Two-electron density-matrix bounds for cytosine (C₄H₅N₃O), (10e, 9o)

The model geometry is planar Cs, with these bond lengths in Å: C1–N1 1.35; C1–C2 1.43; C1–N3 1.31; C2–C3 1.36; C3–N2 1.34; C4–N2 1.43; C4–O 1.21; C4–N3 1.35; N1–H1 1.00; N1–H2 1.00; C2–H3 1.08; C3–H4 1.08; N2–H5 1.01. Angles: C2–C1–N1 120°, N3–C1–N1 117°, C3–C2–C1 116°, C4–N3–C1 122°, O–C4–N3 126°, H1–N1–C1 122°, H2–N1–C1 118°, H3–C2–C1 121°, H4–C3–C2 123°, H5–N2–C3 121°. Dihedral: C2–C1–N1–H1 0°. H is the Coulomb Hamiltonian of 10 electrons in the 9 natural orbitals of a ¹A′ CASSCF/6-31G solution, with 24 inner orbitals (23 a′, 1 a″) kept full. This finite model is defined by its integrals in double precision, and its lower bounds say nothing about the continuum.

Orbitals (Cs labels; main atomic weights):
1 (a″): π(C3–N2, C4–N2); N2 2p 66%, C4 2p 17%
2 (a′): σ(C4–N2); N2 2p 48%, C4 2p 26%
3 (a″): π(C–O, C–N); O 2p 31%, N3 2p 22%, C4 2p 21%
4 (a″): π(C–C, C–N); C2 2p 33%, C1 2p 18%, O 2p 14%
5 (a″): mixed π; N3 2p 28%, O 2p 25%, C2 2p 23%
6 (a″): π*(C2–C3, C4–N3); C3 2p 38%, C2 2p 21%, N3 2p 16%
7 (a″): π*(C4–N2, C4–O); C4 2p 38%, O 2p 22%, C1 2p 16%
8 (a″): π*(C–C, C–N); C1 2p 34%, C2 2p 20%, N3 2p 19%
9 (a′): σ*(C4–N2); C4 2p 32%, N2 2p 26%, C4 2s 23%

The determinant Φ with occupations |222220000⟩ lies at −392.4279 hartree. E is H's lowest singlet eigenvalue, in millihartree (mEh) from there, and −E will be called the correlation energy. How closely does each positivity condition bound E, and what does it forbid?

Energy bounds are rounded outwards (lower ones down, upper ones up). The gaps and percentages that follow come from the printed numbers, and are rounded down where marked ≥.

⟨H⟩ is linear in the one- and two-electron density matrices (the moments), so its minimum under conditions that every state obeys is a lower bound, here certified in interval arithmetic. The minimizing moments are called the optimum. With annihilators a, occupations n = a†a and their total N, ⟨B†B⟩ ≥ 0 for any linear combination B of monomials aa (D), a†a† (Q) or a†a (G). For aaa (T1) or a†aa (T2), the three-electron terms cancel in ⟨B†B + BB†⟩ ≥ 0. The moments are spin-invariant, and obey the sum rules ⟨X(N − 10)⟩ = ⟨XS_z⟩ = 0 for X = 1 or a†a. So the 10 electrons form 15 singlet and 30 triplet pairs, and the 8 holes 10 and 18. The 990 distinct moments fill blocks of these sizes.
operators | A′ | A″
D, Q, spin 0 | 31 | 14
D, Q, spin 1 | 22 | 14
G, spin 0 | 53 | 28
G, spin 1 | 53 | 28
T1, spin 1/2 | 100 | 140
T1, spin 3/2 | 42 | 42
T2, spin 1/2 | 302 | 427
T2, spin 3/2 | 142 | 182

H couples Φ by V = 91 mEh to a function with occupations |222111010⟩ that lies Δ = 1062 above it, so those two alone reach about Δ/2 − √(V² + Δ²/4) = −7.7. Full CI (2,744 ¹A′ functions) gives a state Ψ with the leading weights |222220000⟩ 0.895, |222111010⟩ 0.013, |222202000⟩ 0.013, |202220002⟩ 0.0061, |221211100⟩ 0.0059, |220220200⟩ 0.0055 and occupations 1.983, 1.978, 1.953, 1.949, 1.919, 0.084, 0.068, 0.044, 0.022. Ψ proves E ≤ −109.797 and is numerically exact, so a lower bound's gap to that is its own slack. Among cheaper upper bounds, CISD (133 functions) gives −101.0, CISDT (563 functions) gives −103.1 and CISDTQ (1,429 functions) gives −109.53.

In the ladder, Pauli caps each spin orbital at one electron. An eigenvalue is the least value of a condition's mean square over B with coefficients of norm 1, and the last column has those below −10⁻⁵ of the next two conditions, at each optimum.
conditions | E ≥ | gap | gap over −E | seconds | eigenvalues
D | −5398 | 5288.203 | 4816% | 0.9 | Q −3.9, G −20
D+Pauli | −4197 | 4087.203 | 3723% | 0.8 | Q −1.0, G −6.5
DQ | −868 | 758.203 | 691% | 1.1 | G −3.0, T1 −0.50
DG | −143.3 | 33.503 | 31% | 1.3 | Q −0.047, T1 −0.042
DQG | −128.39 | 18.593 | 17% | 1.6 | T1 −0.014, T2 −0.024
DQG+T1 | −116.08 | 6.283 | 5.7% | 3.1 | T2 −0.0067
DQG+T2 | −110.384 | 0.587 | 0.53% | 26 | T1 −0.00036
DQG+T1+T2 | −110.341 | 0.544 | 0.50% | 29 | –

D alone lets orbital 2 [σ(C4–N2)] hold 4.45 electrons, and Pauli closes 23% of the D gap.

The D+Pauli optimum violates Q, for example on orbital 2 [σ(C4–N2)]. For B = a†₂↑a†₂↓, B†B = (1−n₂↑)(1−n₂↓) = 1 − n₂↑ − n₂↓ + n₂↑n₂↓ has the mean 0.007 in Ψ, but −0.939 in that optimum. In all, Q closes 81% of the D+Pauli gap. Imposing this inequality alone gives E ≥ −3959, or 7.1% of the gain from Q.

The DQ optimum violates G, for example on orbitals 4 [π(C–C, C–N)] and 9 [σ*(C4–N2)]. For B = a†₄↑a₉↓, B†B = (1−n₄↑)n₉↓ = n₉↓ − n₄↑n₉↓ has the mean 0.001 in Ψ, but −0.697 in that optimum. In all, G closes 98% of the DQ gap. Imposing this inequality alone gains next to nothing. All of G on these 2 orbitals gains next to nothing.

The DG optimum violates Q, for example on orbitals 2 [σ(C4–N2)], 5 [mixed π] and 6 [π*(C2–C3, C4–N3)]. Take B₁ = a†₆↑a†₆↓, B₂ = a†₅↑a†₅↓ and B₃ = a†₂↑a†₂↓.
rounded mean of | Ψ | DG
B₁†B₁ = (1−n₆↑)(1−n₆↓) = 1 − n₆↑ − n₆↓ + n₆↑n₆↓ | 0.9406 | 0.9254
B₂†B₂ = (1−n₅↑)(1−n₅↓) = 1 − n₅↑ − n₅↓ + n₅↑n₅↓ | 0.0205 | 0.0301
B₃†B₃ = (1−n₂↑)(1−n₂↓) = 1 − n₂↑ − n₂↓ + n₂↑n₂↓ | 0.0069 | 0.0076
B₁†B₂ = a₆↓a₆↑a†₅↑a†₅↓ = a†₅↑a†₅↓a₆↓a₆↑ | −0.1117 | −0.1179
B₁†B₃ = a₆↓a₆↑a†₂↑a†₂↓ = a†₂↑a†₂↓a₆↓a₆↑ | −0.0031 | −0.0671
B₂†B₃ = a₅↓a₅↑a†₂↑a†₂↓ = a†₂↑a†₂↓a₅↓a₅↑ | 0.0006 | −0.0047
For B = B₁ + 3B₂ + 5B₃, the last column gives ⟨B†B⟩ = 0.9254 + 9×0.0301 + 25×0.0076 − 6×0.1179 − 10×0.0671 − 30×0.0047 = −0.1331, against 0.6144 in Ψ. In all, Q closes 45% of the DG gap. Imposing this 3×3 block alone gains next to nothing. All of Q on these 3 orbitals gains next to nothing.

The DQG optimum violates T1, for example on orbitals 1 [π(C3–N2, C4–N2)], 2 [σ(C4–N2)] and 9 [σ*(C4–N2)]. Take B₁ = a₉↓a₂↑a₁↑ and B₂ = a₉↑a₂↑a₁↓ (braces are anticommutators).
rounded mean of | Ψ | DQG
{B₁†, B₁} = n₁↑n₂↑n₉↓ + (1−n₁↑)(1−n₂↑)(1−n₉↓) = 1 − n₁↑ − n₂↑ − n₉↓ + n₁↑n₂↑ + n₁↑n₉↓ + n₂↑n₉↓ | 0.0029 | −0.0001
{B₂†, B₂} = n₁↓n₂↑n₉↑ + (1−n₁↓)(1−n₂↑)(1−n₉↑) | 0.0005 | −0.0003
{B₁†, B₂} = [n₂↑ + (1−n₂↑)]a†₁↑a†₉↓a₉↑a₁↓ = a†₁↑a†₉↓a₉↑a₁↓ | 0.0007 | 0.0024
The last column's −0.0003 for B₂ is already impossible, and the cross term makes it worse. For B = B₁ − B₂, ⟨B†B + BB†⟩ = −0.0001 − 0.0003 − 2×0.0024 = −0.0052, against 0.0020 in Ψ. In all, T1 closes 66% of the DQG gap. Imposing this 2×2 block alone gives E ≥ −128.22, or 1.4% of the gain from T1. All of T1 on these 3 orbitals gives E ≥ −127.91, or 3.9% of that gain.

The DQG optimum violates T2, for example on orbitals 2 [σ(C4–N2)], 7 [π*(C4–N2, C4–O)] and 9 [σ*(C4–N2)]. Take B₁ = a†₇↓a₉↑a₂↓ and B₂ = a†₇↑a₉↑a₂↑.
rounded mean of | Ψ | DQG
{B₁†, B₁} = n₂↓(1−n₇↓)n₉↑ + (1−n₂↓)n₇↓(1−n₉↑) = n₇↓ − n₂↓n₇↓ + n₂↓n₉↑ − n₇↓n₉↑ | 0.0032 | 0.0011
{B₂†, B₂} = n₂↑(1−n₇↑)n₉↑ + (1−n₂↑)n₇↑(1−n₉↑) | 0.0007 | 0.0001
{B₁†, B₂} = −[n₉↑ + (1−n₉↑)]a†₂↓a†₇↑a₇↓a₂↑ = −a†₂↓a†₇↑a₇↓a₂↑ | −0.0007 | −0.0030
In the last column the cross term's size exceeds the Cauchy–Schwarz limit √(0.0011×0.0001) = 0.0003. For B = B₁ + B₂, ⟨B†B + BB†⟩ = 0.0011 + 0.0001 − 2×0.0030 = −0.0048, against 0.0025 in Ψ. In all, T2 closes 97% of the DQG gap. Imposing this 2×2 block alone gives E ≥ −128.33, or 0.3% of the gain from T2. All of T2 on these 3 orbitals gives E ≥ −128.18, or 1.2% of that gain.

The DQG+T1 optimum violates T2, for example on orbitals 2 [σ(C4–N2)], 4 [π(C–C, C–N)], 7 [π*(C4–N2, C4–O)] and 9 [σ*(C4–N2)]. Take B₁ = a†₇↑a₉↑a₂↑ and B₂ = a†₄↑a₉↑a₂↑.
rounded mean of | Ψ | DQG+T1
{B₁†, B₁} = n₂↑(1−n₇↑)n₉↑ + (1−n₂↑)n₇↑(1−n₉↑) = n₇↑ − n₂↑n₇↑ + n₂↑n₉↑ − n₇↑n₉↑ | 0.00065 | 0.00048
{B₂†, B₂} = n₂↑(1−n₄↑)n₉↑ + (1−n₂↑)n₄↑(1−n₉↑) | 0.00035 | −0.00010
{B₁†, B₂} = −[n₂↑n₉↑ − (1−n₂↑)(1−n₉↑)]a†₄↑a₇↑ = (1 − n₂↑ − n₉↑)a†₄↑a₇↑ | −0.00001 | −0.00044
The last column's −0.00010 for B₂ is already impossible, and the cross term makes it worse. For B = B₁ + B₂, ⟨B†B + BB†⟩ = 0.00048 − 0.00010 − 2×0.00044 = −0.00050, against 0.00098 in Ψ. In all, T2 closes 91% of the DQG+T1 gap. Imposing this 2×2 block alone gains next to nothing. All of T2 on these 4 orbitals gains next to nothing.

The optima's moments, here and above, are uncertified. In this selection, n with no arrow counts both spins, and S is an orbital's spin.
rounded mean of | Ψ | DQG+T1+T2 | DQG+T1 | DQG | DQ
n₁ | 1.983 | 1.983 | 1.981 | 1.973 | 1.124
n₂ | 1.978 | 1.978 | 1.976 | 1.973 | 1.018
n₃ | 1.953 | 1.952 | 1.950 | 1.944 | 1.549
n₄ | 1.949 | 1.948 | 1.945 | 1.940 | 1.167
n₅ | 1.919 | 1.918 | 1.910 | 1.907 | 1.154
n₆ | 0.084 | 0.085 | 0.093 | 0.105 | 1.004
n₇ | 0.068 | 0.070 | 0.074 | 0.076 | 1.006
n₈ | 0.044 | 0.044 | 0.046 | 0.054 | 0.996
n₉ | 0.022 | 0.023 | 0.026 | 0.028 | 0.982
a†₆↑a†₆↓a₅↓a₅↑ | −0.112 | −0.112 | −0.114 | −0.112 | 0.138
a†₉↑a†₉↓a₂↓a₂↑ | −0.082 | −0.082 | −0.083 | −0.084 | −0.004
a†₇↑a†₇↓a₃↓a₃↑ | −0.076 | −0.076 | −0.075 | −0.080 | 0.119
S₄·S₅ | −0.014 | −0.014 | −0.013 | −0.012 | 0.018
S₆·S₈ | −0.013 | −0.013 | −0.013 | −0.014 | 0.027

So −110.341 ≤ E ≤ −109.797. CISD provably holds at least 101.0/128.39 ≥ 78.6% of the correlation energy by DQG, and 101.0/110.341 ≥ 91.5% by DQG+T1+T2.